Lower bounds from spin-reflection positivity for an acyclic C₁₁H₁₃ non-Kekulé triradical in the Hubbard model

The molecule is C₁₁H₁₃, with the SMILES [CH2]C(=C)C=CC=CC=C([CH2])[CH2]. Its 11 carbons, numbered in that order, have one π orbital each, and the 10 bonds are 1–2–3, 4–5–…–10, 2–4 and 9–11. The Hamiltonian is H = −t Σ hᵢⱼ + U Σ nᵢ↑nᵢ↓, where hᵢⱼ = Σσ (c†ᵢσ cⱼσ + h.c.) hops along a bond. Here t = 1 and U = 1.5, so energies are in units of t.

E(M) is the lowest energy of this finite lattice model with 11 π electrons and Sᶻ = M, that is, with total spin at least M. We certify these energies and the spin gap.

Bounds are rounded outwards (lower ones down, upper ones up), unless marked ≈. Differences and percentages come from the printed numbers, and errors marked < are rounded up.

Atoms 1, 3, 4, 6, 8, 10 and 11 form one sublattice, against four in the other, and we start from half the difference, M = 3/2. Exchange particles and holes for the down spins, with a sign on one sublattice. A state becomes a 330×330 matrix W, indexed by the occupations a of seven up electrons and b of seven down holes. H acts as L(W) = TW + WT + D∘W, where T is the spinless hopping, ∘ multiplies entries, and D(a, b) = 10.5 − 1.5a·b. The cross term is minus a Gram matrix.

Replacing a Hermitian W by |W| can't raise that term and changes no other, so some lowest state has W₀ ⪰ 0 (Lieb). If W ≻ 0 and L(W) ⪰ eW, then E(3/2) tr(W₀W) = tr(W₀L(W)) ≥ e tr(W₀W). This matrix form of Barta's bound needs only 330×330 factorizations for 108,900 amplitudes. The Hückel levels are ±2, ±1.848, ±1.414, ±0.765 and 0 (three times). W = 1 has L(W) = 2T, so the lowest seven give e ≈ 2×(−6.027) = −12.054. The best determinant found gives −8.60427 and a converged Lanczos vector −8.91144. Errors below are measured from the latter, as shares of the correlation energy between the two, 0.30717.

The matrix exp(−βT) is a projected spin-density-wave state, and multiplying its entries by exp(−gD), a Gutzwiller factor, keeps it positive. With tr W² = 1 and δ = 10⁻⁷ added to the diagonal, the largest e and the Rayleigh quotient bracket E(3/2) (a dash is below −100):

β | g = 0 | g = 0.05 | g = 0.1 | g = 0.2 | g = 0.3
0.3 | [−10.3, −4.9] | [−10.4, −4.6] | [−10.5, −4.4] | [−10.6, −3.9] | [−10.8, −3.4]
0.5 | [−9.64, −6.6] | [−9.73, −6.4] | [−9.82, −6.2] | [−10.1, −5.7] | [−10.2, −5.2]
0.7 | [−11.1, −7.5] | [−9.42, −7.4] | [−9.47, −7.3] | [−9.65, −6.9] | [−9.84, −6.4]
1.5 | [–, −8.45] | [−39, −8.54] | [−16.5, −8.59] | [−9.15, −8.54] | [−9.30, −8.32]
3 | [–, −8.51] | [−53, −8.67] | [−26, −8.77] | [−16.1, −8.853] | [−14.4, −8.74]
10 | [–, −8.47] | [–, −8.63] | [−80, −8.75] | [−48, −8.846] | [−35, −8.75]

The best lower bound here, at β = 1.5 and g = 0.2, errs by 78%, and the best upper bound, at β = 3 and g = 0.2, by 19%. The latter state's own lower bound is worse than that of W = 1. Lanczos vectors grown from W = 1 needn't be positive, so δ is tuned for their lower bounds.

steps | least eigenvalue of W | δ | E(3/2) ≥ | error | E(3/2) ≤ | error
4 | −0.04 | 0.1 | −10.07 | 377% | −7.054 | 605%
8 | −0.02 | 0.1 | −9.32 | 133% | −8.674 | 77%
12 | −0.01 | 0.1 | −9.91 | 325% | −8.9015 | 3.2%
16 | −3×10⁻⁴ | 0.003 | −9.58 | 218% | −8.91118 | 0.085%
24 | −10⁻⁶ | 10⁻⁴ | −8.959 | 15% | −8.91144 | <0.004%

After 62 Lanczos steps, W's eigenvalues begin 0.958, 0.121, 0.120, 0.108 and 0.108, and 10 of the 330 are below 10⁻⁷. With δ = 10⁻⁷ it proves −8.91147 ≤ E(3/2) ≤ −8.91144, in 0.7 s. Other sectors go the same way.

M | size of W | free electrons | E(M) ≥ | E(M) ≤ | E(M) − E(M − 1)
1/2 | 462 | −12.054 | −8.9115 | −8.9114 | –
3/2 | 330 | −12.054 | −8.9115 | −8.9114 | [−0.0001, 0.0001]
5/2 | 165 | −10.524 | −7.7904 | −7.7903 | [1.1210, 1.1212]
7/2 | 55 | −7.696 | −5.6365 | −5.6364 | [2.1538, 2.1540]
9/2 | 11 | −4.000 | −2.8587 | −2.8586 | [2.7777, 2.7779]
11/2 | 1 | 0.000 | 0.0000 | 0.0000 | [2.8586, 2.8587]

So E(3/2) belongs to a quartet, no state lies more than 0.0001 below it, and the lowest state of higher spin is 1.1210 to 1.1212 above it, against 1.530 for free electrons.